Conditions for an energy difference from 2-RDM bounds: 6 electrons in 6 orbitals of carbon disulfide with its S1–C–S3 angle at 155°

Carbon disulfide (CS₂, SMILES S=C=S, with its heavy atoms numbered from the left), with its S1–C–S3 angle set to 155°. It lies in the yz plane. Bond lengths in Å: S1–C, C–S3 1.55. We keep 6 electrons in 6 localized RHF/cc-pVDZ orbitals, and freeze the other 32. Filled in the mean field: 1 = σ(S1–C), 2 = πx(S1–C), 3 = π(S1–C). Empty: 4 = πx*(S1–C–S3), 5 = π*(S1–C–S3), 6 = σ*(S1–C).

H = Σ h_pq E_pq + ½ Σ (pq|rs)(E_pq E_rs − δ_qr E_ps), where E_pq = a_p†a_q + b_p†b_q, and a and b annihilate up and down electrons. Our bounds are for this finite model, defined by these rounded integrals, with h_pq = h_qp, (pq|rs) = (qp|rs) = (rs|pq) and all others zero. Repulsion integrals under 6 were replaced by their mean field. All energies are in millihartree.
h11 = −3402, h22 = −2484, h33 = −2486, h44 = −2006, h55 = −2002, h66 = −2192, h13 = −9, h15 = 31, h16 = 11, h24 = −26, h35 = −32, h36 = −23, h56 = 39
(11|11) = 712, (11|22) = 451, (11|33) = 451, (11|44) = 444, (11|55) = 446, (11|66) = 573, (22|22) = 429, (22|33) = 388, (22|44) = 347, (22|55) = 327, (22|66) = 426, (33|33) = 428, (33|44) = 328, (33|55) = 349, (33|66) = 426, (44|44) = 434, (44|55) = 400, (44|66) = 404, (55|55) = 435, (55|66) = 404, (66|66) = 529
(12|12) = 50, (13|13) = 51, (14|14) = 29, (15|15) = 30, (16|16) = 116, (23|23) = 20, (24|24) = 78, (25|25) = 8, (26|26) = 27, (34|34) = 9, (35|35) = 79, (36|36) = 28, (45|45) = 17, (46|46) = 29, (56|56) = 29
(11|15) = −18, (11|16) = −67, (11|24) = −42, (11|35) = −41, (11|36) = 18, (11|56) = 13, (22|16) = 21, (22|24) = 37, (22|35) = 28, (33|13) = 9, (33|16) = 19, (33|24) = 26, (33|35) = 37, (44|15) = −9, (44|16) = −75, (44|24) = −66, (44|35) = −56, (44|36) = 12, (44|56) = 6, (55|15) = −10, (55|16) = −75, (55|24) = −57, (55|35) = −65, (55|36) = 13, (55|56) = 7, (66|13) = −7, (66|15) = −7, (66|16) = −33, (66|24) = −7, (66|35) = −7, (66|36) = 7
(12|14) = −22, (12|26) = 13, (12|46) = 31, (13|15) = −20, (13|16) = 14, (13|24) = 8, (13|35) = 13, (13|36) = 11, (13|56) = 31, (14|26) = 14, (14|46) = −23, (15|16) = 7, (15|24) = 6, (15|36) = 13, (15|56) = −23, (16|24) = 71, (16|35) = 71, (16|36) = −12, (23|45) = 10, (24|35) = 63, (24|36) = −9, (25|34) = 8, (35|36) = −9

Let Δ be the energy of the lowest doublet with 5 electrons less that of the lowest singlet with 6, which is an ionization energy within these orbitals. The difference of two lower bounds only estimates Δ. A rigorous window takes each lower bound against the other state's upper bound, so its width is the sum of the two gaps. Which conditions narrow it? The variational 2-RDM (two-electron reduced density matrix) lower bound, or bootstrap, is a semidefinite program. Its unknowns are the one- and two-body moments (expectation values), and it minimizes ⟨H⟩ under conditions that the true state meets. The moments that it finds, the minimizer, need not be those of any state. They can be taken real, and averaged over spin rotations and the changes of orbitals' signs that leave H unchanged. For an open shell, averaging over rotations makes the program smaller but the bound weaker. We start with the sum rules ⟨N⟩ = 6, ⟨E_pq N⟩ = 6⟨E_pq⟩ and ⟨S²⟩ = 0 for the singlet, or ⟨N⟩ = 5, ⟨E_pq N⟩ = 5⟨E_pq⟩ and ⟨S²⟩ = ¾ for the doublet, and with ⟨O†O⟩ ≥ 0 for every O that removes two electrons (the P condition), adds two (Q) or moves one (G). At each step we try further conditions, going on to larger ones, up to a limit, if none gains much. We shortlist them by their results, and from that list keep for both states the cheapest that narrows the window at least three quarters as much as the best. Where a cost differs between the states we give the larger.

For orbital 1, say, α1 = a1†a1, β1 = b1†b1, α1′ = 1 − α1, n1 = E11, m1 = 2 − n1, q1 = n1 − 1, S1 is its spin, and z1, s1 and d1 project on zero, single and double occupation. Numbers are computed in floating point unless they are called proved. Proved bounds are rounded outwards. Unproved energies and gains can be off by 1 in their last digit, as we round them so that they add up. Working uses the printed numbers, an expectation value given without working uses the unrounded moments, and a 0 may be a small number rounded.

The upper bounds come from trial states. Their main configurations are given as the number of electrons in each orbital, with their weights rounded down.
With 6 electrons, the lowest singlet eigenvector is at −10314.102, with 222000 94.4%, 211110 1.4%, 202200 0.82%, 220020 0.82%, 112101 0.51%, 121011 0.51%.
With 5 electrons, the lowest doublet eigenvector is at −9847.766, with 212000 97.1%, 210020 0.63%, 201110 0.52%, 111011 0.52%, 202100 0.28%, 012002 0.22%.
They put Δ at 466.336.

Step 1. P, Q and G leave gaps of 3.204 and 7.321. So the difference of the two lower bounds has an error of −4.117, and the window on Δ has width 10.525.

We look at the singlet. We show a few of the moments, rounded, in units of 10⁻⁴. We mostly pick ones that differ a lot from the trial state's, or that a test below depends on.
moment | meaning | trial state | minimizer
m1m3 | holes in σ(S1–C) times holes in π(S1–C) | 66 | 134
m1n6 | holes in σ(S1–C) times electrons in σ*(S1–C) | 212 | 287
n4n6 | electrons in πx*(S1–C–S3) times electrons in σ*(S1–C) | 69 | 135
S2·S3 | spin correlation of πx(S1–C) and π(S1–C) | −31 | −51
S4·S5 | spin correlation of πx*(S1–C–S3) and π*(S1–C–S3) | −31 | −50
E52E43 | electrons from πx(S1–C) to π*(S1–C–S3) and from π(S1–C) to πx*(S1–C–S3) | 721 | 508
E61E53 | electrons from σ(S1–C) to σ*(S1–C) and from π(S1–C) to π*(S1–C–S3) | −1348 | −1448
Against the trial state, the minimizer changes the terms of H that move no electrons by +5.37. Among the others, it saves most on moving two electrons from πx(S1–C) and π(S1–C) to πx*(S1–C–S3) and π*(S1–C–S3) (−2.30), then two electrons from σ(S1–C) and π(S1–C) to π*(S1–C–S3) and σ*(S1–C) (−1.39), then an electron from πx(S1–C) to πx*(S1–C–S3) (−1.05).
With K = n4 + n5 + n6 electrons excited, ⟨K(K − 1)⟩/⟨K⟩ would be 1 for double excitations alone. It is 1.02 in the trial state and 1.28 in the minimizer, whose excitations come in larger bunches.

To find the numbered tests, we scan thousands of simple inequalities at the minimizer, and pick a few that it breaks, favouring short ones with a large estimated gain. For contrast, we sometimes add one that it meets.

Erdahl's T2 condition is ⟨O†O + OO†⟩ ≥ 0 for any sum O of products of a creator followed by two annihilators. The three-body terms cancel.
(1) This tests the amplitude for moving two electrons from πx(S1–C) and πx*(S1–C–S3) to σ(S1–C) and σ*(S1–C) with the T2 operators u = b4†a1a6, v = b6†a2a6 and w = b4†a1a5, writing (u,v) for ⟨u†v + vu†⟩.
(u,u) = ⟨α1β4′α6 + α1′β4α6′⟩ = ⟨½ n6 + ¼ m1n4 − ¼ m1n6 − ¼ n4n6 + ⅓ S1·S4 + ⅓ S1·S6 + ⅓ S4·S6⟩ = ½(206) + ¼(124) − ¼(287) − ¼(135) + ⅓(9) + ⅓(−60) + ⅓(−14) ≈ 6.8
(v,v) = ⟨α2α6β6′ + α2′α6′β6⟩ = ⟨½ n6 − d6 + ⅔ S2·S6⟩ = ½(206) − 56 + ⅔(10) ≈ 54
(w,w) = ⟨α1β4′α5 + α1′β4α5′⟩ = ⟨½ n5 + ¼ m1n4 − ¼ m1n5 − ¼ n4n5 + ⅓ S1·S4 + ⅓ S1·S5 + ⅓ S4·S5⟩ = ½(476) + ¼(124) − ¼(133) − ¼(217) + ⅓(9) + ⅓(9) + ⅓(−50) ≈ 171
(u,v) = ⟨−a1†b6†b4a2⟩ = ⟨−⅓ E12E64 − ⅙ E62E14⟩ = −⅓(−58) − ⅙(−33) ≈ 24.8
(u,w) = ⟨a6†a5 − a6†a5α1′ − a6†a5β4⟩ = ⟨½ E65 − ⅙ E65m1 − ⅓ E65n4 − ⅙ E61E15 − ⅙ E45E64⟩ = ½(−80) − ⅙(−11) − ⅓(−29) − ⅙(7) − ⅙(11) = −31.5
(v,w) = 0
For O = 5u − 2v + w, (O,O) = 25(6.8) + 4(54) + 171 − 20(24.8) + 10(−31.5) − 4(0) = −254, which is impossible. The trial state gives 303.

(2) The spin of σ*(S1–C) can couple to σ(S1–C) only while that holds one electron, and S1·S6 is −¾ in a singlet and ¼ in a triplet. So S1·S6 ≥ −¾ s1.
⟨¾ s1 + S1·S6⟩ = ¾(92) + (−60) = 9, so it holds. The trial state gives 17.7.

We look at the doublet.
moment | meaning | trial state | minimizer
q2 | excess electrons in πx(S1–C) | −113 | 2674
s2 | πx(S1–C) singly occupied | 9882 | 7149
z1 | σ(S1–C) empty | 31 | 78
m1n6 | holes in σ(S1–C) times electrons in σ*(S1–C) | 182 | 316
E42² | a pair from πx(S1–C) to πx*(S1–C–S3) | 0 | −643
Against the trial state, the minimizer changes the terms of H that move no electrons by +10.22. Among the others, it saves most on moving a pair from πx(S1–C) to πx*(S1–C–S3) (−5.01), then two electrons from σ(S1–C) and πx(S1–C) to πx*(S1–C–S3) and σ*(S1–C) (−4.55), then two electrons from πx(S1–C) and π(S1–C) to πx*(S1–C–S3) and π*(S1–C–S3) (−2.98).

(3) An odd number of electrons in σ(S1–C), πx*(S1–C–S3) and σ*(S1–C) leaves a net spin. With Y = m1 − n4 − n6 + 1 and T = S1 + S4 + S6, Y + 2Tz is odd, so its square is at least 1, and averaging over rotations gives 3Y² + 4T² ≥ 3.
⟨Y²⟩ = ⟨1 + 3 m1 − n4 − n6 + 2 z1 + 2 d4 + 2 d6 − 2 m1n4 − 2 m1n6 + 2 n4n6⟩ = 10000 + 3(187) − 205 − 196 + 2(78) + 2(47) + 2(64) − 2(133) − 2(316) + 2(80) = 9800
⟨T²⟩ = ⟨¾ s1 + ¾ s4 + ¾ s6 + 2 S1·S4 + 2 S1·S6 + 2 S4·S6⟩ = ¾(31) + ¾(111) + ¾(68) + 2(13) + 2(−27) + 2(−36) = 57.5
⟨3Y² + 4T² − 3⟩ = 3(9800) + 4(57.5) − 30000 = −370, which is impossible. The trial state gives 172. Mixing in 370/542 ≈ 68% of the trial state would repair it, so alone it can close at most that much of the gap.

(4) The spin of σ(S1–C) can't pair fully with πx(S1–C) and σ*(S1–C) at once. They have spin j ≤ 1, and its product with a spin ½ is at least −(j + 1)/2. So S1·(S2 + S6) ≥ −s1.
⟨s1 + S1·S2 + S1·S6⟩ = 31 + (−57) + (−27) = −53, which is impossible. The trial state gives 28.6. So alone it can close at most 53/81.6 ≈ 65% of the gap.

T1 is like T2, but for products of three annihilators. T2′ extends T2 by letting each of its two squares add its own single annihilators, on any of the same orbitals, to O. Braces limit O to some orbitals. Three sets in braces give the orbitals for each of O's three factors. Doublet or quartet limits O to that spin. We can ask that a few orbitals have a positive reduced density matrix, with only the electron numbers and spins that the other orbitals can complete. Its higher moments are new unknowns, shared with any other condition on those orbitals.
A condition's cost is its number of Lagrange multipliers: one for an equation or inequality, and r(r + 1)/2 for each spin block with r rows, which makes 2034 for P, Q and G. Its gain is the rise in the bound when we add it and solve again.
To search for good orbitals for a type of condition, we estimate the gains of many choices for one state, solve with up to three of the most promising, and list the best for that state. Other candidates may just take the orbitals of a numbered test. In all we solve with 26 conditions, and list 13.
condition | cost | singlet's gain | doublet's gain | error | width
(4) alone | 1 | 0.000 | 0.408 | −3.709 | 10.117
(3) alone | 1 | 0.000 | 0.244 | −3.873 | 10.281
(1) with any coefficients | 6 | 0.045 | 0.000 | −4.162 | 10.480
density matrix of {1,6} | 15 | 0.000 | 0.015 | −4.102 | 10.510
T2 on {1,2} | 39 | 0.000 | 0.170 | −3.947 | 10.355
T2′ on {1,2} | 81 | 0.000 | 0.170 | −3.947 | 10.355
density matrix of {1,4,6} | 105 | 0.076 | 0.534 | −3.659 | 9.915
density matrix of {1,2,6} | 105 | 0.071 | 0.983 | −3.205 | 9.471
quartet T1 | 210 | 0.376 | 0.686 | −3.807 | 9.463
T1 on {1,4,5,6} | 220 | 0.172 | 1.004 | −3.285 | 9.349
quartet T2 on {1,3,5,6} | 300 | 0.377 | 1.078 | −3.416 | 9.070
T2′ on {1,2,3,6}†{1,2}{1,6} | 744 | 0.051 | 1.014 | −3.154 | 9.460
T1 on {1,2,5}{1,4,5,6}{2,4,5,6} | 796 | 0.628 | 1.215 | −3.530 | 8.682
We keep quartet T2 on {1,3,5,6}, and the gaps become 2.827 and 6.243.

Step 2. The doublet has the larger gap.
moment | meaning | trial state | minimizer
q2 | excess electrons in πx(S1–C) | −113 | 2494
s2 | πx(S1–C) singly occupied | 9882 | 7335
z1 | σ(S1–C) empty | 31 | 63
m1n6 | holes in σ(S1–C) times electrons in σ*(S1–C) | 182 | 283
E41E62 | electrons from σ(S1–C) to πx*(S1–C–S3) and from πx(S1–C) to σ*(S1–C) | 139 | −170

The negative eigenvalues of the whole T1 matrix, over spin orbitals, add up to −857 in those units, with most weight on products of the orbitals 235 (15%), 234 (12%), 146 (8%) and 224 (8%). Those of T2 add up to −2985, led by 2†16 (9%), 6†24 (5%), 1†16 (4%) and 6†16 (4%).

(5) The spin of σ(S1–C) can't pair fully with πx(S1–C), π(S1–C) and σ*(S1–C) at once. They have spin j ≤ 3/2. So S1·(S2 + S3 + S6) ≥ −(5/4) s1.
⟨(5/4) s1 + S1·S2 + S1·S3 + S1·S6⟩ = (5/4)(65) + (−61) + (−15) + (−39) ≈ −34, which is impossible. The trial state gives 31. So alone it can close at most 34/65 ≈ 52% of the gap.

(6) An odd number of electrons in σ(S1–C), πx(S1–C) and σ*(S1–C) leaves a net spin. With Y = m1 + q2 − n6 and T = S1 + S2 + S6, Y + 2Tz is odd, so 3Y² + 4T² ≥ 3.
⟨Y²⟩ = ⟨1 + m1 + n6 + 2 z1 − s2 + 2 d6 + 2 m1q2 − 2 m1n6 − 2 q2n6⟩ = 10000 + 190 + 190 + 2(63) − 7335 + 2(55) + 2(−27) − 2(283) − 2(65) = 2531
⟨T²⟩ = ⟨¾ s1 + ¾ s2 + ¾ s6 + 2 S1·S2 + 2 S1·S6 + 2 S2·S6⟩ = ¾(65) + ¾(7335) + ¾(79) + 2(−61) + 2(−39) + 2(−9) ≈ 5391
⟨3Y² + 4T² − 3⟩ = 3(2531) + 4(5391) − 30000 = −843, which is impossible. The trial state gives 320.

We solve with 24 conditions, and list 11.
condition | cost | singlet's gain | doublet's gain | error | width
(5) alone | 1 | 0.000 | 0.163 | −3.253 | 8.907
T2 on {1,2} | 39 | 0.000 | 0.028 | −3.388 | 9.042
(6) for every choice of orbitals | 60 | 0.000 | 0.330 | −3.086 | 8.740
density matrix of {1,2,6} | 105 | 0.046 | 0.795 | −2.667 | 8.229
quartet T1 | 210 | 0.499 | 0.275 | −3.640 | 8.296
quartet T2 on {1,2,4,6} | 300 | 0.123 | 1.131 | −2.408 | 7.816
T2 on {1,2,6} | 423 | 0.026 | 0.576 | −2.866 | 8.468
T2′ on {2,4,6} | 606 | 0.120 | 0.168 | −3.368 | 8.782
T2′ on {1,2,6} | 606 | 0.026 | 0.576 | −2.866 | 8.468
T1 on {1,2,3,4,6} | 875 | 0.578 | 0.909 | −3.085 | 7.583
quartet T2 on {1,2,4,5,6} | 1275 | 0.439 | 1.627 | −2.228 | 7.004
We keep quartet T2 on {1,2,4,5,6}, and the gaps become 2.388 and 4.616.

Step 3. The doublet has the larger gap.
moment | meaning | trial state | minimizer
d6 | σ*(S1–C) doubly occupied | 32 | 44
q2 | excess electrons in πx(S1–C) | −113 | 2321
s2 | πx(S1–C) singly occupied | 9882 | 7521
S2·S6 | spin correlation of πx(S1–C) and σ*(S1–C) | 2 | 30
E42² | a pair from πx(S1–C) to πx*(S1–C–S3) | 0 | −536

(7) The spin of πx(S1–C) can couple to σ*(S1–C) only while that holds one electron. So S2·S6 ≤ ¼ s6.
⟨¼ s6 − S2·S6⟩ = ¼(92) − 30 = −7, which is impossible. The trial state gives 20.4. So alone it can close at most 7/27.4 ≈ 26% of the gap.

We solve with 20 conditions, and list 10.
condition | cost | singlet's gain | doublet's gain | error | width
(7) alone | 1 | 0.000 | 0.012 | −2.216 | 6.992
(7) for every choice of orbitals | 30 | 0.000 | 0.012 | −2.216 | 6.992
T2 on {1,2,6} | 423 | 0.000 | 0.031 | −2.197 | 6.973
T2′ on {1,2,4} | 606 | 0.019 | 0.000 | −2.247 | 6.985
T2′ on {1,2,6} | 606 | 0.000 | 0.031 | −2.197 | 6.973
density matrix of {1,2,4,6} | 860 | 0.360 | 1.069 | −1.519 | 5.575
quartet T2 on {1,2,3,4,6} | 1275 | 0.099 | 0.092 | −2.235 | 6.813
all of T1 | 2695 | 0.858 | 1.265 | −1.821 | 4.881
T2′ on {1,3,5,6} | 2928 | 0.337 | 0.364 | −2.201 | 6.303
quartet T2 | 4095 | 0.824 | 0.704 | −2.348 | 5.476
We keep all of T1, and the gaps become 1.530 and 3.351.

Step 4. The doublet has the larger gap.
moment | meaning | trial state | minimizer
m3 | holes in π(S1–C) | 285 | 2607
q2 | excess electrons in πx(S1–C) | −113 | 2168
s2 | πx(S1–C) singly occupied | 9882 | 7623
E42² | a pair from πx(S1–C) to πx*(S1–C–S3) | 0 | −535
E61E42 | electrons from σ(S1–C) to σ*(S1–C) and from πx(S1–C) to πx*(S1–C–S3) | −627 | −823

We solve with 10 conditions, and list 7.
condition | cost | singlet's gain | doublet's gain | error | width
quartet T1 | 210 | 0.000 | 0.000 | −1.821 | 4.881
density matrix of {1,3,5,6} | 860 | 0.173 | 0.746 | −1.248 | 3.962
density matrix of {2,3,4,5} | 860 | 0.010 | 0.930 | −0.901 | 3.941
T2′ on {2,3,4,5} | 2928 | 0.000 | 0.180 | −1.641 | 4.701
quartet T2 | 4095 | 0.081 | 0.408 | −1.494 | 4.392
T2′ on {1,2,3,4,5,6}†{1,3,6}{1,3,4,5} | 10263 | 0.071 | 0.529 | −1.363 | 4.281
T2′ on {2,3,4,5,6} | 10455 | 0.003 | 0.562 | −1.262 | 4.316
We keep the density matrix of {2,3,4,5}, and the gaps become 1.520 and 2.421.

Step 5. The doublet has the larger gap.
moment | meaning | trial state | minimizer
m3 | holes in π(S1–C) | 285 | 1622
q2 | excess electrons in πx(S1–C) | −113 | 1195
s2 | πx(S1–C) singly occupied | 9882 | 8596
E42² | a pair from πx(S1–C) to πx*(S1–C–S3) | 0 | −241
E61E42 | electrons from σ(S1–C) to σ*(S1–C) and from πx(S1–C) to πx*(S1–C–S3) | −627 | −784

We solve with 6 conditions, and list 5.
condition | cost | singlet's gain | doublet's gain | error | width
quartet T1 | 210 | 0.000 | 0.000 | −0.901 | 3.941
density matrix of {1,3,5,6} | 860 | 0.193 | 0.507 | −0.587 | 3.241
quartet T2 | 4095 | 0.075 | 0.320 | −0.656 | 3.546
T2 on {1,3,4,5,6} | 9150 | 0.033 | 0.110 | −0.824 | 3.798
T2′ on {1,2,3,5,6} | 10455 | 0.092 | 0.268 | −0.725 | 3.581
We keep the density matrix of {1,3,5,6}, and the gaps become 1.327 and 1.914.

Step 6. The doublet has the larger gap.
moment | meaning | trial state | minimizer
m3 | holes in π(S1–C) | 285 | 1238
q2 | excess electrons in πx(S1–C) | −113 | 807
s2 | πx(S1–C) singly occupied | 9882 | 8979
E42² | a pair from πx(S1–C) to πx*(S1–C–S3) | 0 | −177
E41E62 | electrons from σ(S1–C) to πx*(S1–C–S3) and from πx(S1–C) to σ*(S1–C) | 139 | −16

We solve with 8 conditions, and list 5.
condition | cost | singlet's gain | doublet's gain | error | width
quartet T1 | 210 | 0.000 | 0.000 | −0.587 | 3.241
density matrix of {1,2,4,6} | 860 | 0.241 | 0.415 | −0.413 | 2.585
T2′ on {1,2,4,6} | 2928 | 0.054 | 0.004 | −0.637 | 3.183
quartet T2 | 4095 | 0.029 | 0.187 | −0.429 | 3.025
T2 on {1,2,4,5,6} | 9150 | 0.058 | 0.024 | −0.621 | 3.159
We keep the density matrix of {1,2,4,6}, and the gaps become 1.086 and 1.499.

For comparison, P, Q and G would leave 1.530 and 4.051 with all of T1 at a cost of 2695, or 0.193 and 0.290 with all of T2′ at a cost of 30201.

For the member of the multiplet with Sz = S, which S₊ annihilates, instead of the average over rotations, P, Q and G alone would cost 5772 and leave an energy gap of 3.031 for the doublet.

For the conditions that we kept, the Lagrange multipliers write H as a constant plus terms with nonnegative expectation values (a sum-of-squares certificate, too long to print). Rounding them and the trial states, checking in exact arithmetic and rounding the result outwards proves −10315.189 ≤ E(singlet) ≤ −10314.101 and −9849.265 ≤ E(doublet) ≤ −9847.766.
So 464.836 ≤ Δ ≤ 467.423.